Replacing the long-range repulsion in p-divinylbenzene by a short-range lower bound

The molecule is C₁₀H₁₀, with the SMILES C=Cc1ccc(C=C)cc1. Its 10 carbons, numbered in that order, have one π orbital each, and the 10 bonds are 1–2–…–8, 9–10, 3–10 and 6–9. The Hamiltonian is H = −Σ tᵢⱼhᵢⱼ + U Σ nᵢ↑nᵢ↓ + Σ Vᵢⱼ(nᵢ − 1)(nⱼ − 1), where hᵢⱼ = Σσ (c†ᵢσ cⱼσ + h.c.) hops along a bond. The hopping tᵢⱼ is 2.6 eV on 1–2 and 7–8, 2.2 eV on 2–3 and 6–7, and 2.4 eV on the other bonds, with U = 11.26 eV. The geometry is idealized as flat, with bonds of 1.4 Å, regular rings, radial bonds from the rings and 120° angles in the chains; 1–2–3–4 and 9–6–7–8 are trans. The last sum has each pair of atoms once. At r Å apart, Vᵢⱼ is Ohno's form U/√(1 + (Ur/14.4)²) rounded to 0.01 eV, which at the shortest distances gives 7.59 eV at 1.40 Å, 5.25 eV at 2.425 Å and 4.68 eV at 2.80 Å.

E₀ is the lowest energy of this finite Pariser–Parr–Pople model with 10 π electrons. How much of the repulsion can a short-range model keep, while staying below it as an operator?

Bounds are rounded outwards (lower ones down, upper ones up), and the uniform repulsion W is rounded down. Errors come from the printed numbers.

Up to one-body terms the repulsion is ½Σᵢⱼ Vᵢⱼnᵢnⱼ, with Vᵢᵢ = U. Its rows for inequivalent atoms are:
atom 1: 11.26, 7.59, 5.25, 3.67, 2.87, 2.77, 2.20, 1.92, 3.28, 4.68
atom 2: 7.59, 11.26, 7.59, 5.25, 3.67, 3.28, 2.51, 2.20, 3.67, 5.25
atom 3: 5.25, 7.59, 11.26, 7.59, 5.25, 4.68, 3.28, 2.77, 5.25, 7.59
atom 4: 3.67, 5.25, 7.59, 11.26, 7.59, 5.25, 3.67, 3.28, 4.68, 5.25
atom 5: 2.87, 3.67, 5.25, 7.59, 11.26, 7.59, 5.25, 4.68, 5.25, 4.68

Put xᵢ = nᵢ − 1, so that Σxᵢ = 0; all eigenvalues below are on such neutral vectors. If V − W is positive semidefinite on them, dropping ½x·(V − W)x can only lower the energy. This is Onsager's argument, and it leaves the repulsion W and a one-body potential. The simpler model's ground state, tried in the full H, also gives an upper bound. A uniform on-site W can be as large as V's least eigenvalue, 1.724 eV, whose charge pattern is (0.09, −0.20, 0.46, −0.34, 0.35, −0.46, 0.20, −0.09, 0.34, −0.35). With W = 1.72 eV, the dropped term's mean in H's numerical ground state is spread over V's eigenvectors as follows.

eigenvalue v | ⟨x²⟩ along it | ½(v − 1.72)⟨x²⟩
1.724 | 0.8700 | 0.002
2.229 | 0.6201 | 0.158
3.060 | 0.5479 | 0.367
3.106 | 0.6184 | 0.429
4.154 | 0.5517 | 0.671
6.057 | 0.2600 | 0.564
9.073 | 0.2173 | 0.799
10.557 | 0.0811 | 0.358
17.869 | 0.0698 | 0.564

A small semidefinite program then chooses, for each of three ranges, a W that is positive semidefinite on neutral vectors and makes that mean nearly least, and V − W ⪰ 0 is checked exactly after rounding. The table has one entry of each symmetry class where some W isn't 0.

atom or pair | V | W on-site | W up to one bond | W up to two bonds
1 | 11.26 | 4.09 | 6.73 | 6.03
2 | 11.26 | 2.26 | 5.02 | 5.85
3 | 11.26 | 0.20 | 3.42 | 5.82
4 | 11.26 | 2.99 | 4.38 | 6.30
5 | 11.26 | 1.71 | 4.91 | 5.19
1–2 | 7.59 | 0 | 2.57 | 2.46
2–3 | 7.59 | 0 | 1.11 | 2.84
3–4 | 7.59 | 0 | 0.87 | 2.52
3–10 | 7.59 | 0 | 1.17 | 2.06
4–5 | 7.59 | 0 | 1.80 | 2.47
1–3 | 5.25 | 0 | 0 | 0.96
2–4 | 5.25 | 0 | 0 | 0.98
2–10 | 5.25 | 0 | 0 | 0.31
3–5 | 5.25 | 0 | 0 | 0.41
3–9 | 5.25 | 0 | 0 | 0.46
4–10 | 5.25 | 0 | 0 | 0.21

Each interacting model's energy is certified by Barta's inequality in Lieb's cone of spin-reflection-positive states, in about 0.3 s. The best determinant found gives −21.258 eV, which is 1.438 eV above the last row's upper bound. Errors are measured from that bound, as shares of this correlation energy.

W | largest eigenvalue of V − W | dropped term's mean in H's state | Σ⟨nᵢ↑nᵢ↓⟩ in the simpler model | E₀ ≥ | E₀ ≤ | lower bound's error
none (Hartree) | 17.87 | 7.210 | 2.50 | −31.278 | −21.160 | 597%
uniform on-site | 16.15 | 3.912 | 2.22 | −27.216 | −21.938 | 314%
on-site | 15.58 | 3.052 | 2.11 | −26.233 | −22.084 | 246%
up to one bond | 10.15 | 1.220 | 2.01 | −24.007 | −22.591 | 91%
up to two bonds | 7.69 | 0.573 | 1.96 | −23.304 | −22.656 | 42%
all of V | 0.00 | 0.000 | 1.92 | −22.697 | −22.696 | –

Cutting V off in the fluctuations x, while keeping the one-body potential, isn't safe. Taking U alone or U and the bonds' Vᵢⱼ as W leaves least eigenvalues of −9.54 and −11.03 eV in V − W, and gives energies of about −12.869 and −30.101 eV, the first of which is above E₀.